Ground-state bootstrap of coupled anharmonic modes

On the whole of ℝ², with ħ = 1, H = ½(p_x² + p_y²) + V and
  V = 0.5x⁴ + 2y² + 0.5y⁴ − 2xy − 0.5y − 0.25y³.
Bound the ground energy E₀ on both sides.

Bounds, including derived ones, are rounded outwards (lower ones down, upper ones up). Widths and growth factors come from the printed numbers, and keep two significant digits.

The partial derivatives of V are
  V_x = 2x³ − 2y
  V_y = 2y³ − 0.75y² − 2x + 4y − 0.5
Stationarity, ⟨[H, O]⟩ = 0, gives
  O = xp_x: ⟨p_x²⟩ = 2⟨x⁴⟩ − 2⟨xy⟩
  O = yp_y: ⟨p_y²⟩ = 2⟨y⁴⟩ − 0.75⟨y³⟩ − 2⟨xy⟩ + 4⟨y²⟩ − 0.5⟨y⟩
  O = p_x: 2⟨x³⟩ − 2⟨y⟩ = 0
  O = p_y: 2⟨y³⟩ − 0.75⟨y²⟩ − 2⟨x⟩ + 4⟨y⟩ − 0.5 = 0
So E₀ = ⟨ε⟩, with ε = 1.5x⁴ + 1.5y⁴ − 0.625y³ − 4xy + 4y² − 0.75y.

Every state has ⟨O†O⟩ ≥ 0, and the ground state also has ⟨O†[H, O]⟩ ≥ 0, as O cannot lower its energy. For O = ∂_x + W, with a polynomial W, these are ⟨P⟩ ≥ 0 and ⟨N⟩ ≥ 0, where
  P = xV_x + W² − W_x, N = ½V_xx − 2WV_x + 0.5|∇W|², and likewise in the other variables.

From below:
  O = ∂_x − 0.1 + 0.9x − 0.7y + 0.2x²: P₁ = 2.04x⁴ + 0.36x³ − 0.28x²y + 0.77x² − 3.26xy + 0.49y² − 0.58x + 0.14y − 0.89
  O = ∂_y − 0.3 − 0.7x + 2y + 0.1x²: P₂ = 0.01x⁴ + 2y⁴ − 0.14x³ + 0.4x²y − 0.75y³ + 0.43x² − 4.8xy + 8y² + 0.42x − 1.7y − 1.91
  ε − 0.5P₁ − 0.5P₂ = 0.475x⁴ + 0.5y⁴ − 0.11x³ − 0.06x²y − 0.25y³ − 0.6x² + 0.03xy − 0.245y² + 0.08x + 0.03y + 1.4
This equals 1.08 + vᵀGv, where the positive pivots of G's Gaussian elimination show that it is a sum of squares:
  v = (y², x², y, x, 1), G = [0.5, 0, −0.125, 0, −0.18; 0, 0.475, −0.03, −0.055, −0.31; −0.125, −0.03, 0.115, 0.015, 0.015; 0, −0.055, 0.015, 0.02, 0.04; −0.18, −0.31, 0.015, 0.04, 0.32], pivots ≈ 0.50, 0.48, 0.082, 0.012, 0.013
Hence E₀ ≥ 1.08.

From above:
  O = ∂_x + 2.3x − 0.1y: N₃ = −9.2x⁴ + 0.4x³y + 3x² + 9.2xy − 0.4y² + 2.65
  O = ∂_y − 0.1x + 2.5y: N₄ = 0.4xy³ − 10y⁴ − 0.15xy² + 3.75y³ − 0.4x² + 10.8xy − 17y² − 0.1x + 1.75y + 5.13
  −ε − 0.2N₃ − 0.2N₄ − 0.1V_x − 0.1V_y = 0.34x⁴ − 0.08x³y − 0.08xy³ + 0.5y⁴ − 0.2x³ + 0.03xy² − 0.325y³ − 0.52x² − 0.445y² + 0.22x + 0.2y − 1.506
This equals −1.99 + vᵀGv:
  v = (y², xy, x², y, x, 1), G = [0.5, −0.04, −0.029, −0.1625, −0.004, −0.274; −0.04, 0.058, −0.04, 0.019, 0.0019, 0.0281; −0.029, −0.04, 0.34, −0.0019, −0.1, −0.294; −0.1625, 0.019, −0.0019, 0.103, −0.0281, 0.1; −0.004, 0.0019, −0.1, −0.0281, 0.068, 0.11; −0.274, 0.0281, −0.294, 0.1, 0.11, 0.484], pivots ≈ 0.50, 0.055, 0.31, 0.049, 0.015, 0.020
Hence E₀ ≤ 1.99.

Give weight 1 to x and y and weight 2 to each momentum. Both conditions, for all O up to a total weight, and stationarity, for products of two such O, form a semidefinite program in the moments. Its least and greatest ⟨H⟩ bound E₀, and its duals are checked exactly. The width between the bounds is relative to the zero-point energy, E₀ − min V ≈ 1.79.

constraints | free moments | lower | upper | width | seconds
⟨V⟩ with position moments only | 14 | −0.3454 | none | — | 0.02
weight 2, without ⟨O†[H, O]⟩ ≥ 0 | 11 | 1.16 | none | — | 0.02
weight 2 (8 operators) | 17 | 1.16 | 1.84 | 0.38 | 0.03
weight 3 (16 operators) | 35 | 1.4439 | 1.485 | 0.023 | 0.1
weight 4 (30 operators) | 52 | 1.448295 | 1.44898 | 3.8×10⁻⁴ | 0.5
weight 5 (50 operators) | 85 | 1.44832056 | 1.4483218 | 6.9×10⁻⁷ | 3
weight 6 (80 operators) | 115 | 1.44832064 | 1.44832065 | 5.6×10⁻⁹ | 14

Trial states give E₀ ≤ 1.540 (Hartree product) and E₀ ≤ 1.44832065 (44 oscillator states a variable). The bootstrap's upper bound passes the first at weight 3.

With constraints left out at weight 4, each bound's distance from the opposite end of the best interval, [1.44832064, 1.44832065], grows by the factor in brackets:

restriction | lower | upper
no product of two momenta | 1.44811 (×8.2) | 1.4496 (×1.9)
⟨O†O⟩ only without momenta | 1.25 (×7700) | 1.513 (×98)
⟨O†O⟩ only to weight 3 | 1.4462 (×83) | 1.464 (×24)
no O of weight 4 acts on x | 1.4441 (×160) | 1.479 (×47)
no O of weight 4 acts on y | 1.44806 (×10) | 1.4541 (×8.8)

The same constraints bound other means. The further columns are uncertified.

mean of | certified at weight 4 | a loose optimum at weight 2, without ⟨O†[H, O]⟩ ≥ 0 | Hartree product state
x | [0.1854, 0.1877] | 0.075 | 0.22
y | [0.19654, 0.19739] | 0.15 | 0.21
x² | [0.4389, 0.4406] | 0.68 | 0.40
y² | [0.28676, 0.28707] | 0.34 | 0.26
xy | [0.13725, 0.13790] | 0.23 | 0.046
x⁴ | [0.49593, 0.49691] | 0.47 | 0.41
p_x² | [0.7172, 0.7184] | 0.48 | 0.74

The covariance of x and y is in [0.1001, 0.1015], so they are correlated. The variance of x is at least 0.403, so the dipole sum rule makes its polarizability at least 4 × 0.403² ≥ 0.649. The harmonic approximation min V + ½Σω, with min V ≈ −0.345 and ω ≈ 1.50, 2.52, gives 1.665, which is provably too high.